Using the spin of an open shell in a 2-RDM bound: 7 electrons in 7 orbitals of the pentadienyl radical with the three bonds at C5 each 24° out of plane

The pentadienyl radical (C₅H₇, SMILES C=C[CH]C=C, with its heavy atoms numbered from the left), with the three bonds at C5 each 24° out of plane. Bond lengths in Å: C3–C4 1.40; C4–C5 1.35; C5–H12 1.08. We keep 7 electrons in 7 localized ROHF/6-31G orbitals of the doublet, and freeze the other 30. Filled in the mean field: 1 = σ(C3–C4), 2 = σ(C5–H12), 3 = π(C3–C4–C5). Half filled: 4 = p(C3) − sp(C5). Empty: 5 = π*(C3–C4), 6 = σ*(C5–H12), 7 = σ*(C3–C4).

H = Σ h_pq E_pq + ½ Σ (pq|rs)(E_pq E_rs − δ_qr E_ps), where E_pq = a_p†a_q + b_p†b_q, and a and b annihilate up and down electrons. Our bounds are for this finite model, defined by these rounded integrals, with h_pq = h_qp, (pq|rs) = (qp|rs) = (rs|pq) and all others zero. Repulsion integrals under 10 were replaced by their mean field. All energies are in millihartree.
h11 = −3173, h22 = −2708, h33 = −2485, h44 = −2221, h55 = −2196, h66 = −1833, h77 = −2043, h12 = 40, h13 = 45, h16 = 3, h17 = 105, h23 = 30, h24 = 29, h25 = 32, h26 = −214, h27 = −32, h34 = 108, h35 = 158, h45 = 53, h46 = −19, h47 = 1, h56 = −47, h67 = −41
(11|11) = 734, (11|22) = 228, (11|33) = 461, (11|44) = 293, (11|55) = 488, (11|66) = 233, (11|77) = 670, (22|22) = 684, (22|33) = 263, (22|44) = 394, (22|55) = 261, (22|66) = 633, (22|77) = 239, (33|33) = 401, (33|44) = 306, (33|55) = 419, (33|66) = 265, (33|77) = 454, (44|44) = 442, (44|55) = 309, (44|66) = 395, (44|77) = 296, (55|55) = 462, (55|66) = 263, (55|77) = 499, (66|66) = 635, (66|77) = 242, (77|77) = 664
(13|13) = 48, (14|14) = 10, (15|15) = 23, (17|17) = 151, (24|24) = 31, (26|26) = 156, (34|34) = 70, (35|35) = 107, (37|37) = 22, (45|45) = 60, (46|46) = 26, (57|57) = 37
(11|16) = 22, (11|26) = 31, (11|27) = 20, (11|34) = 72, (11|35) = −30, (11|45) = 46, (11|46) = 19, (22|16) = −13, (22|17) = −35, (22|25) = −26, (22|27) = −27, (22|34) = −93, (22|35) = −20, (22|45) = −82, (22|46) = −36, (33|13) = −11, (33|17) = −18, (33|26) = 37, (33|27) = 10, (33|34) = 23, (33|35) = −39, (33|45) = 14, (33|46) = 15, (44|24) = −29, (44|26) = 86, (44|34) = −79, (44|35) = 10, (44|45) = −70, (55|17) = −18, (55|26) = 38, (55|27) = 11, (55|34) = 34, (55|35) = −40, (55|45) = 24, (55|46) = 15, (66|16) = −13, (66|17) = −34, (66|25) = −24, (66|27) = −24, (66|34) = −93, (66|35) = −18, (66|45) = −82, (66|46) = −27, (77|13) = −12, (77|16) = 18, (77|26) = 32, (77|27) = 19, (77|34) = 65, (77|35) = −32, (77|45) = 47, (77|46) = 17
(13|14) = 20, (13|57) = 38, (14|57) = 16, (15|37) = 21, (17|34) = 34, (17|35) = 94, (17|45) = 44, (23|24) = −12, (24|25) = −10, (24|26) = −26, (24|34) = 12, (24|45) = 12, (24|46) = 15, (26|34) = −28, (26|45) = −26, (26|46) = 17, (26|56) = −13, (26|67) = −11, (34|35) = 21, (34|45) = 60, (35|45) = 31

How cheaply can we narrow the window on the energy E of the lowest doublet, and how much comes from its spin alone? The variational 2-RDM (two-electron reduced density matrix) lower bound, or bootstrap, is a semidefinite program. Its unknowns are the one- and two-body moments (expectation values), and it minimizes ⟨H⟩ under conditions that the true state meets. The moments that it finds, the minimizer, need not be those of any state. They can be taken real, and averaged over spin rotations. For an open shell, averaging over rotations makes the program smaller but the bound weaker. We start with the sum rules ⟨N⟩ = 7, ⟨E_pq N⟩ = 7⟨E_pq⟩ and ⟨S²⟩ = ¾, and with ⟨O†O⟩ ≥ 0 for every O that removes two electrons (the P condition), adds two (Q) or moves one (G). Our plan from the start is to take the state with Sz = S in place of the average over rotations. In the first step we compare that with some cheap conditions, and then we set a target for the gap. At each later step we try further conditions, going on to larger ones, up to a limit, if none gains much. We shortlist them by their results, and from that list keep the cheapest that meets the target, or else the cheapest that gains at least three quarters as much as the best.

For orbital 1, say, α1 = a1†a1, β1 = b1†b1, α1′ = 1 − α1, n1 = E11, m1 = 2 − n1, S1 is its spin, and s1 projects on single occupation. A configuration lists the number of electrons in each orbital. The upper bound comes from a trial state, here the lowest doublet eigenvector, at −11622.058. Its main configurations, with their weights rounded down, are 2221000 90.8%, 2211100 4.0%, 2201200 1.6%, 2021020 0.72%, 1211101 0.61%, 2220100 0.50%. Numbers are computed in floating point unless they are called proved. Proved bounds are rounded outwards. Unproved energies and gains can be off by 1 in their last digit, as we round them so that they add up. Working uses the printed numbers, an expectation value given without working uses the unrounded moments, and a 0 may be a small number rounded.

Step 1. P, Q and G give −11632.189, which leaves a gap of 10.131. We show a few of the moments, rounded, in units of 10⁻⁴. We mostly pick ones that differ a lot from the trial state's, or that a test below depends on.
moment | meaning | trial state | minimizer
m1m2 | holes in σ(C3–C4) times holes in σ(C5–H12) | 3 | 192
m1n6 | holes in σ(C3–C4) times electrons in σ*(C5–H12) | 3 | 195
S3·S7 | spin correlation of π(C3–C4–C5) and σ*(C3–C4) | 15 | 39
S4·S6 | spin correlation of orbital 4 and σ*(C5–H12) | −6 | 18
S4·S7 | spin correlation of orbital 4 and σ*(C3–C4) | −1 | 44
S5·S6 | spin correlation of π*(C3–C4) and σ*(C5–H12) | −1 | 24
E51E73 | electrons from σ(C3–C4) to π*(C3–C4) and from π(C3–C4–C5) to σ*(C3–C4) | 127 | −257
Against the trial state, the minimizer changes the terms of H that move no electrons by +11.36. Among the others, it saves most on moving two electrons from σ(C3–C4) and π(C3–C4–C5) to π*(C3–C4) and σ*(C3–C4) (−6.90), then a pair from π(C3–C4–C5) to π*(C3–C4) (−3.14), then an electron from π(C3–C4–C5) to π*(C3–C4) (−2.35).

In this step we search separately for inequalities that involve the total spin, and reserve up to two numbered tests for them, even if other kinds of test promise more. To find the other numbered tests, we scan thousands of simple inequalities and equations at the minimizer, and pick a few that it breaks, favouring short ones with a large estimated gain. For contrast, we sometimes add one that it meets.

(1) While σ*(C5–H12) holds one electron, the other orbitals have spin 0 or 1, to make ½ in all. Then S6·S = ½(S² + S6² − (S − S6)²) is ¾ or −¼. So S6·S ≤ ¾ s6.
⟨S6·S⟩ = ⟨¾ s6 + S1·S6 + S2·S6 + S3·S6 + S4·S6 + S5·S6 + S6·S7⟩ = ¾(22) + (−8) + (−3) + 16 + 18 + 24 + 5 = 68.5
⟨¾ s6 − S6·S⟩ = ¾(22) − 68.5 = −52, which is impossible. The trial state gives 11.1. Mixing in 52/63.1 ≈ 82% of the trial state would repair it, so alone it can close at most that much of the gap.

(2) Let T = S3 + S4 + S5, the spin of π(C3–C4–C5), orbital 4 and π*(C3–C4), and R = S − T. They must couple to spin ½, so T·S = ½(S² + T² − R²) is 0 if T² = 0, and otherwise has these ranges: T² = ¾, −¼ to ¾; T² = 2, −½ to 1; T² = 15/4, −¾ to 5/4. So T² − T·S ≥ 0.
⟨T·R⟩ = ⟨S1·S3 + S2·S3 + S3·S6 + S3·S7 + S1·S4 + S2·S4 + S4·S6 + S4·S7 + S1·S5 + S2·S5 + S5·S6 + S5·S7⟩ = −55 + 16 + 16 + 39 + 38 + 12 + 18 + 44 + 40 + 21 + 24 + (−55) = 158
With T·S = T² + T·R, ⟨T² − T·S⟩ = ⟨−T·R⟩ = −158, which is impossible. The trial state gives 37. So alone it can close at most 158/195 ≈ 81% of the gap.

(3) The spin of π(C3–C4–C5) can couple to σ*(C3–C4) only while that holds one electron, and S3·S7 is −¾ in a singlet and ¼ in a triplet. So S3·S7 ≤ ¼ s7.
⟨¼ s7 − S3·S7⟩ = ¼(75) − 39 = −20.25, which is impossible. The trial state gives 3.

Erdahl's T1 condition is ⟨O†O + OO†⟩ ≥ 0 for any sum O of products of three annihilators. The three-body terms cancel. T2 is like T1, but for products of a creator followed by two annihilators. Braces limit O to some orbitals. Three sets in braces give the orbitals for each of O's three factors. Doublet or quartet limits O to that spin.
A condition's cost is its number of Lagrange multipliers: one for an equation or inequality, and r(r + 1)/2 for each spin block with r rows, which makes 3724 for P, Q and G. Its least eigenvalue is that of its matrix at the current minimizer, in the moments' units, with a row for each distinct product of operators. Its gain is the rise in the bound when we add it and solve again.
Instead of averaging over rotations, we can take the member |ψ⟩ of the multiplet with Sz = S. Its up and down moments are then separate unknowns, the sum rules say that N↑ − 4, N↓ − 3 and S₊ = Σ a_p†b_p annihilate it, and each block has one change in Sz instead of one spin.
To search for good orbitals for a type of condition, we estimate the gains of many choices, solve with up to three of the most promising, and list the best. Other candidates may just take the orbitals of a numbered test. In all we solve with 16 conditions, and list 10.
condition | cost | least eigenvalue | gain
(2) alone | 1 | – | 0.663
(3) alone | 1 | – | 0.214
(1) alone | 1 | – | 0.088
(2) for every choice of orbitals | 35 | – | 0.666
(3) for every choice of orbitals | 42 | – | 0.815
T1 on {2,4,5,6} | 220 | −56 | 1.172
T2 on {1,7}†{4,5}{3,4,5,6} | 355 | −71 | 1.729
quartet T2 on {1,2,3,4,5,7}†{1,4,5,7}{3,4,5,7} | 1830 | −112 | 3.378
doublet T2 on {1,2,7}†{3,4,5}{1,4,5,7} | 1830 | −73 | 2.832
P, Q and G for Sz = S | 10675 | – | 6.423
Taking Sz = S gains most in this table, but we put a low cap on the others' cost. Adding all of T1 instead would gain 8.103 at a cost of 6958. As planned, we take Sz = S from now on, and the gap falls to 3.708. We set a target of 0.4.

Step 2. The unit is now 10⁻⁵.
moment | meaning | trial state | minimizer
m1m2 | holes in σ(C3–C4) times holes in σ(C5–H12) | 32 | 1873
m2n6 | holes in σ(C5–H12) times electrons in σ*(C5–H12) | 3455 | 3820
α3 − β3 | spin density of π(C3–C4–C5) | 3434 | 3742
α4 − β4 | spin density of orbital 4 | 92878 | 92227
E71² | a pair from σ(C3–C4) to σ*(C3–C4) | −12323 | −13365

The negative eigenvalues of the whole T1 matrix, over spin orbitals, add up to −14811 in those units, with most weight on products of the orbitals 246 (6%), 157 (5%), 236 (5%) and 135 (4%). Those of T2 add up to −69348, led by 4†26 (2%), 6†26 (2%), 2†24 (2%) and 2†26 (2%).

(4) Let T = S2 + S4 + S6, the spin of σ(C5–H12), orbital 4 and σ*(C5–H12), and X = s4 − s2 − s6. If just 4 is singly occupied, X = 1 and a spin is left over, so T² ≥ ¾. Otherwise X ≤ 0. So T² ≥ ¾X.
⟨T² − ¾X⟩ = ⟨(3/2) s2 + (3/2) s6 + 2 S2·S4 + 2 S2·S6 + 2 S4·S6⟩ = (3/2)(286) + (3/2)(317) + 2(−155) + 2(−41) + 2(−173) = 166.5, so it holds. The trial state gives 423.

(5) X = α4 + α6 − α2′ takes integer values, so X(X − 1) ≥ 0.
⟨½X(X − 1)⟩ = ⟨α2′ − α2′α4 − α2′α6 + α4α6⟩ = 1027 − 849 − 1005 + 674 = −153, which is impossible. The trial state gives 6.2.

(6) In a doublet, the spins of σ(C5–H12) and σ*(C5–H12) are correlated equally along every axis, since 3 S2z S6z − S2·S6 has spin 2, which can't couple ½ to ½.
⟨3 S2z S6z − S2·S6⟩ = ⟨−½ α2′α6 + ½ β2′α6 + ½ α2′β6 + a2†b6†b2a6 − ½ β2′β6⟩ = −½(1005) + ½(1004) + ½(865) + 21 − ½(945) = −19.5, which is impossible.

T2′ extends T2 by letting each of its two squares add its own single annihilators, on any of the same orbitals, to O. We can ask that a few orbitals have a positive reduced density matrix, with only the electron numbers and spins that the other orbitals can complete. Its higher moments are new unknowns, shared with any other condition on those orbitals. Spin-resolved P, Q and G count only the part of O|ψ⟩ whose spin equals its Sz = M ≥ 0. With O′ = [S₊, O] and O″ = [S₊, O′], its squared norm is ⟨O†O⟩ − ⟨O′†O′⟩/(2M + 2) + ⟨O″†O″⟩/(2(2M + 2)(2M + 3)). The quadrupole sum rules say that all two-body operators of spin 2 have zero expectation in a doublet.
We solve with 14 conditions, and list 10.
condition | cost | least eigenvalue | gain
(5) alone | 1 | – | 0.082
quadrupole sum rules | 231 | – | 0.337
T1 on {2,6}{4,6}{2,3,4} | 400 | −244 | 0.407
T1 on {2,3,4,6} | 620 | −263 | 0.483
density matrices of {1,3,7}, {1,4,7}, {1,5,7} and {2,4,6} | 928 | – | 0.968
T2′ on {2,4,5,6}†{4}{2,6} | 1128 | −176 | 0.227
T2 on {2,5,6}†{2,4}{2,4,6} | 1212 | −204 | 0.339
spin-resolved P | 1456 | −236 | 0.087
spin-resolved Q | 1456 | −190 | 0.081
spin-resolved G | 6076 | −523 | 0.844
We keep the density matrices of {1,3,7}, {1,4,7}, {1,5,7} and {2,4,6}, and the gap falls to 2.740.

Step 3. The unit is now 10⁻⁴.
moment | meaning | trial state | minimizer
m1m2 | holes in σ(C3–C4) times holes in σ(C5–H12) | 3 | 170
m1m3 | holes in σ(C3–C4) times holes in π(C3–C4–C5) | 80 | 114
α3 − β3 | spin density of π(C3–C4–C5) | 343 | 359
α4 − β4 | spin density of orbital 4 | 9288 | 9249
E71² | a pair from σ(C3–C4) to σ*(C3–C4) | −1232 | −1326

The negative eigenvalues of T1 add up to −1133, led by 246 (5%), 135 (5%), 157 (5%) and 357 (5%). Those of T2 add up to −5266, led by 6†26 (2%), 7†17 (2%), 5†35 (2%) and 1†17 (2%).

(7) An orbital that is empty or doubly occupied acts as a spin ½ (Anderson's pseudospin), which adding a pair flips. W = ¼[(n6 − 1)(n7 − 1) − (E67² + E76²)] is a product of the pseudospins of σ*(C5–H12) and σ*(C3–C4). It is ¼ or −¾ if neither is singly occupied, and otherwise 0. So W ≤ ¼(1 − s7).
⟨¼(1 − s7) − W⟩ = ⟨¼ α6 + ¼ β6 − ¼ α6α7 − ¼ β6α7 − ¼ α6β7 − ¼ β6β7 + ½ α7β7 + a7†b7†b6a6⟩ = ¼(109) + ¼(94) − ¼(49) − ¼(25) − ¼(40) − ¼(33) + ½(49) + (−3) = 35.5, so it holds. The trial state gives 66.

(8) This tests the amplitude for moving two electrons from π(C3–C4–C5) and π*(C3–C4) to σ(C3–C4) and σ*(C3–C4) with the T2 operators u = a3†b1b7, v = a7†b5b7 and w = a3†b3b7, writing (u,v) for ⟨u†v + vu†⟩.
(u,u) = ⟨β1α3′β7 + β1′α3β7′⟩ = ⟨β1′ − β1′α3′ − β1′β7 + α3′β7⟩ = 90 − 37 − 80 + 32 = 5
(v,v) = ⟨β5α7′β7 + β5′α7β7′⟩ = ⟨α7 − β5α7 + β5β7 − α7β7⟩ = 86 − 35 + 22 − 49 = 24
(w,w) = ⟨α3′β3β7 + α3β3′β7′⟩ = ⟨β3′ − α3′β3′ + α3′β7 − β3′β7⟩ = 648 − 190 + 32 − 24 = 466
(u,v) = ⟨−a7†b1†b5a3⟩ = 17
(u,w) = ⟨−b3†b1 + b3†b1α3′ + b3†b1β7⟩ = −(−43) + (−11) + (−1) = 31
(v,w) = ⟨−a7†b3†b5a3⟩ = 2
For O = 13u − 7v − w, (O,O) = 169(5) + 49(24) + 466 − 182(17) − 26(31) + 14(2) = −1385, which is impossible. The trial state gives 580.

We solve with 15 conditions, and list 11.
condition | cost | least eigenvalue | gain
(8) with any coefficients | 6 | −6.0 | 0.032
quadrupole sum rules | 231 | – | 0.134
T2 on {3,7}†{7}{1,3,5} | 384 | −6.0 | 0.059
T1 on {1,3,5,7} | 620 | −14 | 0.393
density matrices of {1,2,6}, {1,6,7} and {2,6,7} | 696 | – | 0.136
T2 on {1,5,7}†{3,5}{4,5} | 1020 | −15 | 0.249
T2′ on {1,5,7}†{4}{3,4,5} | 1034 | −14 | 0.167
T1 on {1,7}{1,3,5}{1,3,4,5} | 1350 | −16 | 0.671
spin-resolved Q | 1456 | −14 | 0.070
spin-resolved P | 1456 | −27 | 0.077
spin-resolved G | 6076 | −29 | 0.572
We keep T1 on {1,7}{1,3,5}{1,3,4,5}, and the gap falls to 2.069.

Step 4. The unit is now 10⁻⁵.
moment | meaning | trial state | minimizer
m1m2 | holes in σ(C3–C4) times holes in σ(C5–H12) | 32 | 1620
m2n6 | holes in σ(C5–H12) times electrons in σ*(C5–H12) | 3455 | 3689
α3 − β3 | spin density of π(C3–C4–C5) | 3434 | 3559
α4 − β4 | spin density of orbital 4 | 92878 | 92539
E71E53 | electrons from σ(C3–C4) to σ*(C3–C4) and from π(C3–C4–C5) to π*(C3–C4) | −13933 | −14523
Against the trial state, the minimizer changes the terms of H that move no electrons by +4.56. Among the others, it saves most on moving two electrons from σ(C3–C4) and π(C3–C4–C5) to π*(C3–C4) and σ*(C3–C4) (−1.26), then an electron from π(C3–C4–C5) to orbital 4 (−0.55), then a pair from σ(C3–C4) to σ*(C3–C4) (−0.49).

The negative eigenvalues of T1 add up to −9546, led by 246 (6%), 267 (5%), 236 (5%) and 167 (5%). Those of T2 add up to −44267, led by 6†26 (2%), 2†26 (2%), 5†26 (2%) and 4†26 (2%).

(9) This tests the amplitude for moving an electron from π*(C3–C4) to σ*(C5–H12) with the T1 operators u = a2a4a6 and v = a2a4a5.
(u,u) = ⟨α2α4α6 + α2′α4′α6′⟩ = ⟨α2′ − α2′α4 − α2′α6 + α4α6⟩ = 1010 − 917 − 965 + 880 = 8
(v,v) = ⟨α2α4α5 + α2′α4′α5′⟩ = ⟨α2′ − α2′α4 − α2′α5 + α4α5⟩ = 1010 − 917 − 301 + 2800 = 2592
(u,v) = ⟨−a6†a5α2′ + a6†a5α4⟩ = −73 + 329 = 256
For O = 13u − v, (O,O) = 169(8) + 2592 − 26(256) = −2712, which is impossible. The trial state gives 909.

(10) In a doublet, the spins of σ(C5–H12) and orbital 4 are correlated equally along every axis, since 3 S2z S4z − S2·S4 has spin 2, which can't couple ½ to ½.
⟨3 S2z S4z − S2·S4⟩ = ⟨−½ α2′α4 + ½ β2′α4 + ½ α2′β4 + a2†b4†b2a4 − ½ β2′β4⟩ = −½(917) + ½(896) + ½(183) + 64 − ½(319) = −14.5, which is impossible.

We solve with 26 conditions, and list 12. From a long list like this one we also drop some at random, but never the best of all.
condition | cost | least eigenvalue | gain
quadrupole sum rules | 231 | – | 0.127
T2′ on {1,5,6}†{1}{7} | 318 | −89 | 0.008
T2 on {4,5,6}†{1}{6,7} | 384 | −111 | 0.015
T1 on {2,4,5,6} | 620 | −98 | 0.124
density matrices of {1,2,6}, {1,6,7}, {2,5,6} and {2,6,7} | 928 | – | 0.216
spin-resolved Q | 1456 | −125 | 0.044
spin-resolved P | 1456 | −160 | 0.049
T1 on {2,3,4,5,6} | 2660 | −201 | 0.446
T1 on {2,4}{4,5,6}{1,2,3,5,6} | 3180 | −192 | 0.393
spin-resolved G | 6076 | −238 | 0.310
T1 on {2,3,4,5,6,7} | 8610 | −242 | 0.673
T2′ on {2,4,5,6}†{2,4,5}{2,3,4,6} | 17334 | −267 | 0.445
We keep T1 on {2,3,4,5,6,7}, and the gap falls to 1.396.

Step 5. The unit is now 10⁻⁴.
moment | meaning | trial state | minimizer
m1m2 | holes in σ(C3–C4) times holes in σ(C5–H12) | 3 | 103
m1n6 | holes in σ(C3–C4) times electrons in σ*(C5–H12) | 3 | 102
α4 − β4 | spin density of orbital 4 | 9288 | 9264
α5 − β5 | spin density of π*(C3–C4) | 344 | 353
E71E53 | electrons from σ(C3–C4) to σ*(C3–C4) and from π(C3–C4–C5) to π*(C3–C4) | −1393 | −1448

The negative eigenvalues of T1 add up to −387, led by 157 (8%), 167 (7%), 267 (6%) and 135 (5%). Those of T2 add up to −1686, led by 1†26 (3%), 1†17 (3%), 3†17 (3%) and 6†26 (2%).

(11) This tests the amplitude for moving an electron from π*(C3–C4) to σ*(C5–H12) with the T1 operators u = a1a5a7 and v = a1a6a7.
(u,u) = ⟨α1α5α7 + α1′α5′α7′⟩ = ⟨α1′ − α1′α5 − α1′α7 + α5α7⟩ = 83 − 23 − 76 + 17 = 1
(v,v) = ⟨α1α6α7 + α1′α6′α7′⟩ = ⟨α1′ − α1′α6 − α1′α7 + α6α7⟩ = 83 − 30 − 76 + 28 = 5
(u,v) = ⟨−a6†a5α1′ + a6†a5α7⟩ = −4 + (−4) = −8
For O = 3u + 2v, (O,O) = 9(1) + 4(5) + 12(−8) = −67, which is impossible. The trial state gives 22.1.

We solve with 10 conditions, and list 9.
condition | cost | least eigenvalue | gain
quadrupole sum rules | 231 | – | 0.091
T1 on {1,5,6,7} | 620 | −7.9 | 0.042
spin-resolved P | 1456 | −12 | 0.026
spin-resolved Q | 1456 | −9.3 | 0.033
T1 on {2,3,4,5,6} | 2660 | 0.06 | 0.000
T1 on {1,3,4,5,7} | 2660 | −4.4 | 0.138
spin-resolved G | 6076 | −13 | 0.193
T2 on {1,2,3,4,5,6,7}†{1,2}{2,6,7} | 13916 | −11 | 0.048
all of T1 | 23016 | −18 | 0.644
The last addition has cut the gain of T1 on {2,3,4,5,6} from 0.446 to 0.000. We keep all of T1, and the gap falls to 0.752.

Step 6. The unit is now 10⁻⁵.
moment | meaning | trial state | minimizer
m1m2 | holes in σ(C3–C4) times holes in σ(C5–H12) | 32 | 867
m1n6 | holes in σ(C3–C4) times electrons in σ*(C5–H12) | 33 | 857
α4 − β4 | spin density of orbital 4 | 92878 | 92819
α5 − β5 | spin density of π*(C3–C4) | 3444 | 3465
E71E53 | electrons from σ(C3–C4) to σ*(C3–C4) and from π(C3–C4–C5) to π*(C3–C4) | −13933 | −14424

The whole T1 matrix has hardly any negative part. The negative eigenvalues of T2 add up to −2793, led by 6†26 (9%), 7†17 (6%), 2†26 (5%) and 6†66 (4%).

(12) In a doublet, the spins of orbital 4 and σ*(C3–C4) are correlated equally along every axis, since 3 S4z S7z − S4·S7 has spin 2, which can't couple ½ to ½.
⟨3 S4z S7z − S4·S7⟩ = ⟨½ α4α7 − ½ β4α7 − ½ α4β7 + a4†b7†b4a7 + ½ β4β7⟩ = ½(725) − ½(80) − ½(744) + 4 + ½(46) = −22.5, which is impossible.

We solve with 8 conditions, and list 7.
condition | cost | least eigenvalue | gain
quadrupole sum rules | 231 | – | 0.045
spin-resolved Q | 1456 | −29 | 0.014
spin-resolved P | 1456 | −34 | 0.022
T1 on {1,2,3,4,5} | 2660 | 5.4 | 0.000
spin-resolved G | 6076 | −49 | 0.079
T2′ on {1,2,3,4,5,7}†{3,5,7}{1,3,5,7} | 20514 | −20 | 0.041
T2′ on {1,2,3,4,5,7}†{1,3,4,5,7}{1,3,4,5,7} | 53166 | −67 | 0.276
We keep T2′ on {1,2,3,4,5,7}†{1,3,4,5,7}{1,3,4,5,7}, and the gap falls to 0.476.

We stop here, at our limit of six steps.

The bound falls short of the target. All three spin-resolved conditions and the quadrupole sum rules, in place of our additions, would leave 2.497. Leaving out each addition in turn would lose 0.003, 0.000, 0.000, 0.206 and 0.276. For comparison, P, Q and G for Sz = S would leave 0.773 with all of T1 at a cost of 23016, or 0.098 with all of T2′ at a cost of 276276.

For the conditions that we kept, the Lagrange multipliers write H as a constant plus terms with nonnegative expectation values (a sum-of-squares certificate, too long to print). Rounding them and the trial state, checking in exact arithmetic and rounding the result outwards proves −11622.535 ≤ E ≤ −11622.058.
Evaluating the certificate in the trial state shows where the remaining gap is, rounded so as to add up: 0.010 in P, 0.009 in Q, 0.198 in G, 0.004 in the density matrices of {1,3,7}, {1,4,7}, {1,5,7} and {2,4,6}, 0.141 in all of T1 and 0.114 in T2′ on {1,2,3,4,5,7}†{1,3,4,5,7}{1,3,4,5,7}. The other conditions have under 0.001 each.